Barta's bound for the XXZ model on a 12-site fragment of the square lattice

For 12 spins 1/2, H = Σ (SᵢˣSⱼˣ + SᵢʸSⱼʸ + 2 SᵢᶻSⱼᶻ) over 14 bonds: 1–2, 2–4, 3–4, 3–6, 4–7, 5–6, 5–10, 6–7, 6–11, 7–12, 8–9, 9–10, 10–11, 11–12. Bound the lowest energy E with total Sᶻ = 0, and the step from E to the lowest energy with Sᶻ = 1.

Bounds are rounded outwards (lower ones down, upper ones up) unless marked “about”, and the stars' minima are rounded down. Errors and the step's range come from the printed bounds.

Rotating the sublattice {1,4,6,8,10,12} by π about z (Marshall) makes every exchange element −1/2, so E ≥ min Hψ/ψ for any ψ > 0 on the 924 configurations with 6 spins down. If a counts antiparallel bonds, ψ = 1 has Hψ/ψ = 7 − 1.5a. As a is at most 14 and averages 14×2×6×6/(12×11) = 84/11, −14 ≤ E ≤ −4.454.

Take ψ = tᵃ with t = 1.5. Exchanging an antiparallel bond's spins adds −½t^(the change in a) to the diagonal energy. The worst configuration at each a:
a | configurations | down spins of the worst | Hψ/ψ
14 | 2 | {2,3,5,7,9,11} | −7 − ½(2t⁻¹ + 6t⁻³ + 4t⁻⁴ + 2t⁻⁵) ≥ −9.083
13 | 4 | {2,3,5,7,8,11} | −6 − ½(t + 2t⁻¹ + t⁻² + 4t⁻³ + 3t⁻⁴ + 2t⁻⁵) ≥ −8.660
12 | 6 | {1,4,5,7,9,11} | −5 − ½(t + 5t⁻¹ + t⁻² + 4t⁻³ + t⁻⁴) ≥ −8.331
11 | 36 | {2,4,5,7,9,11} | −4 − ½(t³ + t + 3t⁻¹ + t⁻² + 4t⁻³ + t⁻⁴) ≥ −8.352
10 | 86 | {2,3,6,7,9,11} | −3 − ½(t⁴ + 1 + 6t⁻¹ + t⁻² + t⁻³) ≥ −8.402
9 | 140 | {2,3,5,6,7,9} | −2 − ½(t⁵ + 2t + 4t⁻¹ + t⁻² + t⁻³) ≥ −9.001
8 | 204 | {2,3,5,6,7,8} | −1 − ½(t⁵ + t³ + 2t + 2t⁻¹ + t⁻² + t⁻³) ≥ −9.022
7 | 212 | {1,3,5,6,7,8} | −½(t⁵ + t³ + 4t + 1) ≥ −8.985
6 | 136 | {2,3,4,5,9,10} | 1 − ½(2t⁴ + 2t² + 2t) ≥ −7.813
5 | 72 | {3…8} | 2 − ½(t⁵ + 3t³ + t) ≥ −7.610
4 | 18 | {2…7} | 3 − ½(t⁵ + 2t³ + t) ≥ −4.922
3 | 8 | {1,2,3,4,8,9} | 4 − ½(2t⁴ + t³) ≥ −2.750
So E ≥ −9.083. Raising t worsens the row a = 8, and lowering it a = 14. Numerically, those values of a hold 1.8% and 47% of the true state's weight.

For comparison, a star of d bonds with Sᶻ = m has its lowest level at −Δ/4 − ½√((d+1)²/4 + (Δ² − 1)m²) if |m| ≤ (d − 1)/2, where Δ = 2 is the zz coupling. Its polarized states, at Δd/4, lie higher. H is the sum of the stars of 2 and 3 bonds around {2,3,5,7,9,11}, with the minima −0.5 − ½√(1.5² + 3×0.5²) and −0.5 − ½√(2² + 3×1²), so E ≥ −4×1.367 − 2×1.823 = −9.114.

The eigenvector certifies −8.34890 ≤ E ≤ −8.34889. Barta's and Rayleigh's bounds, each optimized, with parameters counted after symmetry and errors relative to that upper end:
  tᵃ (1 parameter): −9.071 (8.6%) and −7.934 (5.0%)
  a factor per bond (7 parameters): −8.838 (5.9%) and −8.159 (2.3%)
  + pairs at distance 2 (17 parameters): −8.596 (3.0%) and −8.273 (0.91%)
  + all pairs (29 parameters, 0.1 s): −8.473 (1.5%) and −8.333 (0.19%)
Rayleigh's best t is about 2.043, and at its unrounded value Barta's bound is about −29.6.

With 5 spins down, such functions give [−7.468, −7.19]. So by them alone the step lies between −7.468 + 8.333 = 0.865 and −7.19 + 8.473 = 1.283. That sector's eigenvector certifies [−7.25361, −7.25360], and the two eigenvectors narrow the difference to [1.09528, 1.0953].